Order of two Bloch levels at k = (1/2, 1/2, 0) in a base-centred orthorhombic lattice with space group Cccm

A particle in the infinite continuum has H = −∇² + V, with

V = C₁ − 0.6 C₂
C₁ = cos x cos y
C₂ = sin 2x sin 2y cos z

The coordinates are the phases bᵢ·r of the conventional cell's reciprocal basis, so ∇² = ∂x² + 1.5∂y² + 2∂z², with energies in units of ħ²b₁²/2m. Reciprocal vectors G = (h, j, l) have integer entries with h + j even, and |G|² = h² + 1.5j² + 2l².

At Bloch vector k = (1/2, 1/2, 0), sector A is even under (x, y, z) → (−x, −y, −z) and (−x, −y, z). Sector B is even under (x, y, −z), and odd under (−x, −y, −z). Bound their lowest levels, E_A and E_B, and Δ = E_B − E_A.

Bounds are rounded outwards (lower ones down, upper ones up). Percentages and bounds on Δ come from the printed numbers.

Term by term V ≥ −(1×1 + 0.6×1) = −1.6, and subdividing the cell proves V ≥ v = −1.21.

Sector A has symmetrized waves of kinetic energy 0.625, 2.625, 2.625, …, of which 14 are needed.

function | kinetic energy t | mean square
f₁ = cos(x/2 + y/2) | 0.625 | 1/2
f₂ = cos(3x/2 − y/2) | 2.625 | 1/2
f₃ = cos(x/2 − 3y/2) | 3.625 | 1/2
f₄ = cos(3x/2 + 3y/2) | 5.625 | 1/2
f₅ = cos(x/2 − 3y/2) cos z | 5.625 | 1/4
f₆ = cos(5x/2 + y/2) | 6.625 | 1/2
f₇ = cos(3x/2 + 3y/2) cos z | 7.625 | 1/4
f₈ = cos(5x/2 − 3y/2) | 9.625 | 1/2
f₉ = cos(5x/2 − 3y/2) cos z | 11.625 | 1/4
f₁₀ = cos(x/2 + 5y/2) cos z | 11.625 | 1/4
f₁₁ = cos(3x/2 − 5y/2) cos z | 13.625 | 1/4
f₁₂ = cos(7x/2 + 3y/2) cos z | 17.625 | 1/4
f₁₃ = cos(5x/2 + 5y/2) cos z | 17.625 | 1/4
f₁₄ = cos(7x/2 − 5y/2) cos z | 23.625 | 1/4

C₁f₁ = (1/4) f₁ + (1/4) f₂ + (1/4) f₃ + (1/4) f₄
C₂f₁ = −(1/4) f₇ + (1/4) f₉ + (1/4) f₁₁ − (1/4) f₁₃
Vf₁ = 0.25 f₁ + 0.25 f₂ + 0.25 f₃ + 0.25 f₄ + 0.15 f₇ − 0.15 f₉ − 0.15 f₁₁ + 0.15 f₁₃
C₁f₂ = (1/4) f₁ + (1/4) f₃ + (1/4) f₆ + (1/4) f₈
C₂f₂ = (1/4) f₅ − (1/4) f₁₀ − (1/4) f₁₂ + (1/4) f₁₄
Vf₂ = 0.25 f₁ + 0.25 f₃ − 0.15 f₅ + 0.25 f₆ + 0.25 f₈ + 0.15 f₁₀ + 0.15 f₁₂ − 0.15 f₁₄

So f₁ has energy θ = 0.625 + 0.25 = 0.875, and squared couplings (after normalization) w₂ = 0.25² = 0.0625, w₃ = 0.25² = 0.0625, w₄ = 0.25² = 0.0625, w₇ = 0.15²/2 = 0.01125, w₉ = 0.15²/2 = 0.01125, w₁₁ = 0.15²/2 = 0.01125 and w₁₃ = 0.15²/2 = 0.01125. Orthogonal to f₁ and f₂, H ≥ t + v ≥ 2.625 − 1.21 = 1.415. So E = 0.789 is a lower bound if the Schur complement of H − E on f₁ and f₂ is nonnegative. Each other function lowers that by at most the product of its couplings over t + v − E, which leaves 1/2 × [[a, b], [b, c]], with
a = 0.086 − 0.0625/1.626 − 0.0625/3.626 − 0.01125/5.626 − 0.01125/9.626 − 0.01125/11.626 − 0.01125/15.626 ≥ 0.0254
c = 1.836 − 0.0625/1.626 − 0.01125/3.626 − 0.0625/4.626 − 0.0625/7.626 − 0.01125/9.626 − 0.01125/15.626 − 0.01125/21.626 ≥ 1.7703
|b| = |0.25 − 0.0625/1.626| ≤ 0.2116
As a > 0 and ac ≥ b², E_A ≥ 0.789. From above, f₁ + u f₂ has energy (0.875 + 0.5 u + 2.625 u²)/(1 + u²), and u = −0.14 gives E_A ≤ 0.840.

Sector B starts at t = 0.625, 2.625, 2.625, …, of which 14 are needed.

function | t | mean square
g₁ = sin(x/2 + y/2) | 0.625 | 1/2
g₂ = sin(3x/2 − y/2) | 2.625 | 1/2
g₃ = sin(x/2 − 3y/2) | 3.625 | 1/2
g₄ = sin(3x/2 + 3y/2) | 5.625 | 1/2
g₅ = sin(x/2 − 3y/2) cos z | 5.625 | 1/4
g₆ = sin(5x/2 + y/2) | 6.625 | 1/2
g₇ = sin(3x/2 + 3y/2) cos z | 7.625 | 1/4
g₈ = sin(5x/2 − 3y/2) | 9.625 | 1/2
g₉ = sin(5x/2 − 3y/2) cos z | 11.625 | 1/4
g₁₀ = sin(x/2 + 5y/2) cos z | 11.625 | 1/4
g₁₁ = sin(3x/2 − 5y/2) cos z | 13.625 | 1/4
g₁₂ = sin(7x/2 + 3y/2) cos z | 17.625 | 1/4
g₁₃ = sin(5x/2 + 5y/2) cos z | 17.625 | 1/4
g₁₄ = sin(7x/2 − 5y/2) cos z | 23.625 | 1/4

C₁g₁ = −(1/4) g₁ + (1/4) g₂ − (1/4) g₃ + (1/4) g₄
C₂g₁ = (1/4) g₇ + (1/4) g₉ − (1/4) g₁₁ − (1/4) g₁₃
Vg₁ = −0.25 g₁ + 0.25 g₂ − 0.25 g₃ + 0.25 g₄ − 0.15 g₇ − 0.15 g₉ + 0.15 g₁₁ + 0.15 g₁₃
C₁g₂ = (1/4) g₁ + (1/4) g₃ + (1/4) g₆ + (1/4) g₈
C₂g₂ = −(1/4) g₅ + (1/4) g₁₀ − (1/4) g₁₂ + (1/4) g₁₄
Vg₂ = 0.25 g₁ + 0.25 g₃ + 0.15 g₅ + 0.25 g₆ + 0.25 g₈ − 0.15 g₁₀ + 0.15 g₁₂ − 0.15 g₁₄

Here θ = 0.625 − 0.25 = 0.375, and w₂ = 0.25² = 0.0625, w₃ = 0.25² = 0.0625, w₄ = 0.25² = 0.0625, w₇ = 0.15²/2 = 0.01125, w₉ = 0.15²/2 = 0.01125, w₁₁ = 0.15²/2 = 0.01125 and w₁₃ = 0.15²/2 = 0.01125. Keeping g₁ and g₂, with E = 0.291 below 2.625 − 1.21:
a = 0.084 − 0.0625/2.124 − 0.0625/4.124 − 0.01125/6.124 − 0.01125/10.124 − 0.01125/12.124 − 0.01125/16.124 ≥ 0.0348
c = 2.334 − 0.0625/2.124 − 0.01125/4.124 − 0.0625/5.124 − 0.0625/8.124 − 0.01125/10.124 − 0.01125/16.124 − 0.01125/22.124 ≥ 2.2796
|b| = |0.25 + 0.0625/2.124| ≤ 0.2795
As a > 0 and ac ≥ b², E_B ≥ 0.291. From above, g₁ + u g₂ has energy (0.375 + 0.5 u + 2.625 u²)/(1 + u²), and u = −0.11 gives E_B ≤ 0.348.

So far −0.549 ≤ Δ ≤ −0.441, which already puts B lower. Now let P project on a sector's n functions of least kinetic energy, listed above or not. Ritz's upper bound ignores the rest. Schur's lower bound keeps the couplings to them, but lowers V to −1.21 among them. Aronszajn's lowers W = V + 1.21 ≥ 0 to WP(PWP)⁻¹PW, and also bounds the second level, which Temple's inequality needs.

sector | n | Ritz (upper) | Schur | Aronszajn | Temple | (upper − best lower)/splitting | time
A | 1 | 0.88 | 0.72 | 0.73 | 0.44 | 30% | 5 ms
A | 3 | 0.840 | 0.789 | 0.791 | 0.733 | 9.8% | 5 ms
A | 7 | 0.8108 | 0.8051 | 0.8052 | 0.7821 | 1.1% | 5 ms
A | 18 | 0.8075 | 0.8058 | 0.8058 | 0.7950 | 0.34% | 7 ms
A | 41 | 0.805964 | 0.805945 | 0.805945 | 0.805721 | 0.0038% | 11 ms
A | 91 | 0.80594664 | 0.80594657 | 0.80594657 | 0.80594504 | 1.4×10⁻⁵% | 27 ms
B | 1 | 0.375 | 0.271 | 0.281 | 0.151 | 19% | 4 ms
B | 3 | 0.348 | 0.291 | 0.296 | 0.251 | 10% | 4 ms
B | 7 | 0.3128 | 0.3076 | 0.3076 | 0.2880 | 1.0% | 5 ms
B | 18 | 0.3098 | 0.3080 | 0.3080 | 0.2976 | 0.36% | 7 ms
B | 41 | 0.308159 | 0.308141 | 0.308141 | 0.307958 | 0.0036% | 11 ms
B | 91 | 0.30814259 | 0.30814251 | 0.30814251 | 0.30814118 | 1.6×10⁻⁵% | 26 ms

Hence −0.49780413 ≤ Δ ≤ −0.49780398, and B is lower. Among all the levels at this k (uncertified), E_A is band 2 and E_B is band 1.

First-order perturbation theory gives Δ = −0.5. Second order gives 0.875 − 0.0625/2 − 0.0625/3 − 0.0625/5 − 0.01125/7 − 0.01125/11 − 0.01125/13 − 0.01125/17 ≈ 0.80626 for A, which is provably too high, by about 0.063% of |Δ|. For B it gives 0.375 − 0.0625/2 − 0.0625/3 − 0.0625/5 − 0.01125/7 − 0.01125/11 − 0.01125/13 − 0.01125/17 ≈ 0.30626, which is provably too low, by about 0.38% of |Δ|.

Against E_A ≈ 0.805947, at n = 7 the Ritz value, 0.810779, is 0.004832 too high and the Schur bound, 0.805132, is 0.000815 too low. The omitted part of the state has mean kinetic energy 9.8 and mean potential 0.1 (uncertified), where the bound assumes −1.21. Giving every omitted function the least of their kinetic energies, 6.625, makes the Schur bound 0.799930, which multiplies its error by 7.4. Using the floor −1.6 instead makes the Schur bound 0.804820, which multiplies its error by 1.4.